An organic radical with 13 nuclei, in a field

An electron spin 1/2 has H = 50 Sᶻ + Σ A S·I (model values, MHz) with 4 × ²H (I = 1, A = 15), 2 × ¹⁴N (I = 1, A = 6), 6 × ¹⁴N (I = 1, A = 1) and 1 × ²H (I = 1, A = −30). Bound the lowest energy E at M = Sᶻ + Σ Iᶻ = −17/2, 1/2 and 9/2.

Bounds are rounded outwards (lower ones down, upper ones up), and the pieces' minima and the coefficients in Hψ/ψ are rounded down. Gains and percentages come from the printed bounds.

A star of bonds has no sign problem, so by Perron–Frobenius each group's total spin K is maximal in the lowest state, K = (4, 2, 6, 1). Give each a piece A S·K + βSᶻ − μm, with m = Sᶻ + Kᶻ. These sum to H − μM if Σβ = 50 + 3μ, and then E ≥ μM + the sum of their minima. Their lower Breit–Rabi levels are −A/4 − μm − ½√(A²(K+½)² + 2Aβm + β²), or AK/2 ± β/2 − μm in the stretched states m = ±(K+½). With μ = 0, β = (33, 15, 2, 0) gives E ≥ −51.474 − 14.917 − 4.381 − 15.000 = −85.772 at every M.

Barta's bound is E ≥ min Hψ/ψ for any ψ > 0, with the off-diagonal elements made negative. View a group as 2K qubits with n up, and take ψ = Π zⁿ. To the diagonal energy, flip-flops add −Σ|A|z(2K − n)/2 with the electron up, and −Σ|A|n/(2z) with it down.

M = −17/2. The basis state Sᶻ = −1/2, Kᶻ = (1, −2, −6, −1) gives E ≤ −(50 + 15×1 − 6×2 − 1×6 + 30×1)/2 = −38.5. With μ = −3.6 the minima are:
  A = 15, β = 32.7, at m = −1/2: −3.75 − 1.8 − ½√(67.5² − 490.5 + 32.7²) ≥ −41.380
  A = 6, β = 12.5, at m = −3/2: −1.5 − 5.4 − ½√(15² − 225 + 12.5²) ≥ −13.150
  A = 1, β = 3.4, at m = −13/2 (stretched): 3 − 1.7 − 23.4 ≥ −22.100
  A = −30, β = −9.4, at m = −3/2 (stretched): −15 + 4.7 − 5.4 ≥ −15.700
So E ≥ −41.380 − 13.150 − 22.100 − 15.700 + 30.6 = −61.73. With z = (0.86, 0.23, 0.032, 1), Hψ/ψ is at least:
  electron up, Σn = 4: −83.552 + 13.95n₁ + 3.69n₂ + 0.516n₃, least at (0, 0, 2, 2): −82.52
  electron down, Σn = 5: −1 − 16.221n₁ − 16.044n₂ − 16.125n₃, least at (5, 0, 0, 0): −82.105
So E ≥ −82.52 by Barta. Diagonalizing 76 states certifies [−58.3244, −58.3243], with ⟨Kᶻ⟩ ≈ (−0.19, −1.52, −5.97, −0.61).

M = 1/2. The basis state Sᶻ = −1/2, Kᶻ = (4, 2, −4, −1) gives E ≤ −(50 + 15×4 + 6×2 − 1×4 + 30×1)/2 = −74. With μ = −0.63 the minima are:
  A = 15, β = 24, at m = 7/2: −3.75 + 2.205 − ½√(67.5² + 2520 + 24²) ≥ −45.284
  A = 6, β = 13, at m = 3/2: −1.5 + 0.945 − ½√(15² + 234 + 13²) ≥ −13.085
  A = 1, β = 13, at m = −9/2: −0.25 − 2.835 − ½√(6.5² − 117 + 13²) ≥ −7.940
  A = −30, β = −1.89, at m = −1/2: 7.5 − 0.315 − ½√(45² − 56.7 + 1.89²) ≥ −15.018
So E ≥ −45.284 − 13.085 − 7.940 − 15.018 − 0.315 = −81.642. With z = (1.4, 1.4, 2, 1), Hψ/ψ is at least:
  electron up, Σn = 13: −141.8 + 18n₁ + 7.2n₂ + 1.5n₃, least at (0, 0, 11, 2): −125.3
  electron down, Σn = 14: −1 − 12.858n₁ − 5.143n₂ − 0.75n₃, least at (8, 4, 2, 0): −125.936
So E ≥ −125.936 by Barta. Diagonalizing 264 states certifies [−78.196, −78.195], with ⟨Kᶻ⟩ ≈ (3.89, 1.97, −3.95, −0.95).

M = 9/2. The basis state Sᶻ = −1/2, Kᶻ = (4, 2, 0, −1) gives E ≤ −(50 + 15×4 + 6×2 + 30×1)/2 = −76. With μ = −0.44 the minima are:
  A = 15, β = 25, at m = 7/2: −3.75 + 1.54 − ½√(67.5² + 2625 + 25²) ≥ −46.387
  A = 6, β = 13, at m = 3/2: −1.5 + 0.66 − ½√(15² + 234 + 13²) ≥ −13.370
  A = 1, β = 12, at m = −1/2: −0.25 − 0.22 − ½√(6.5² − 12 + 12²) ≥ −7.071
  A = −30, β = −1.32, at m = −1/2: 7.5 − 0.22 − ½√(45² − 39.6 + 1.32²) ≥ −15.009
So E ≥ −46.387 − 13.370 − 7.071 − 15.009 − 1.98 = −83.817. With z = (1.6, 3.2, 24, 1), Hψ/ψ is at least:
  electron up, Σn = 17: −307.4 + 19.5n₁ + 12.6n₂ + 12.5n₃, least at (0, 3, 12, 2): −119.6
  electron down, Σn = 18: −1 − 12.188n₁ − 3.938n₂ − 0.521n₃, least at (8, 4, 6, 0): −117.382
So E ≥ −119.6 by Barta. Diagonalizing 194 states certifies [−80.127, −80.126], with ⟨Kᶻ⟩ ≈ (3.89, 1.96, 0.06, −0.95).

Each bound's distance from the upper end of E's enclosure, relative to that end's gain below the basis state. The last two bounds optimize a log ψ that is quadratic in the n's:
M | gain | pieces | Barta | quadratic, lower | quadratic, upper
−17/2 | 19.8243 | 17% | 122% | −58.50 (0.89%) | −58.3233 (<0.01%)
1/2 | 4.195 | 82% | 1138% | −80.59 (57%) | −78.180 (0.36%)
9/2 | 4.126 | 89% | 957% | −82.34 (54%) | −80.110 (0.39%)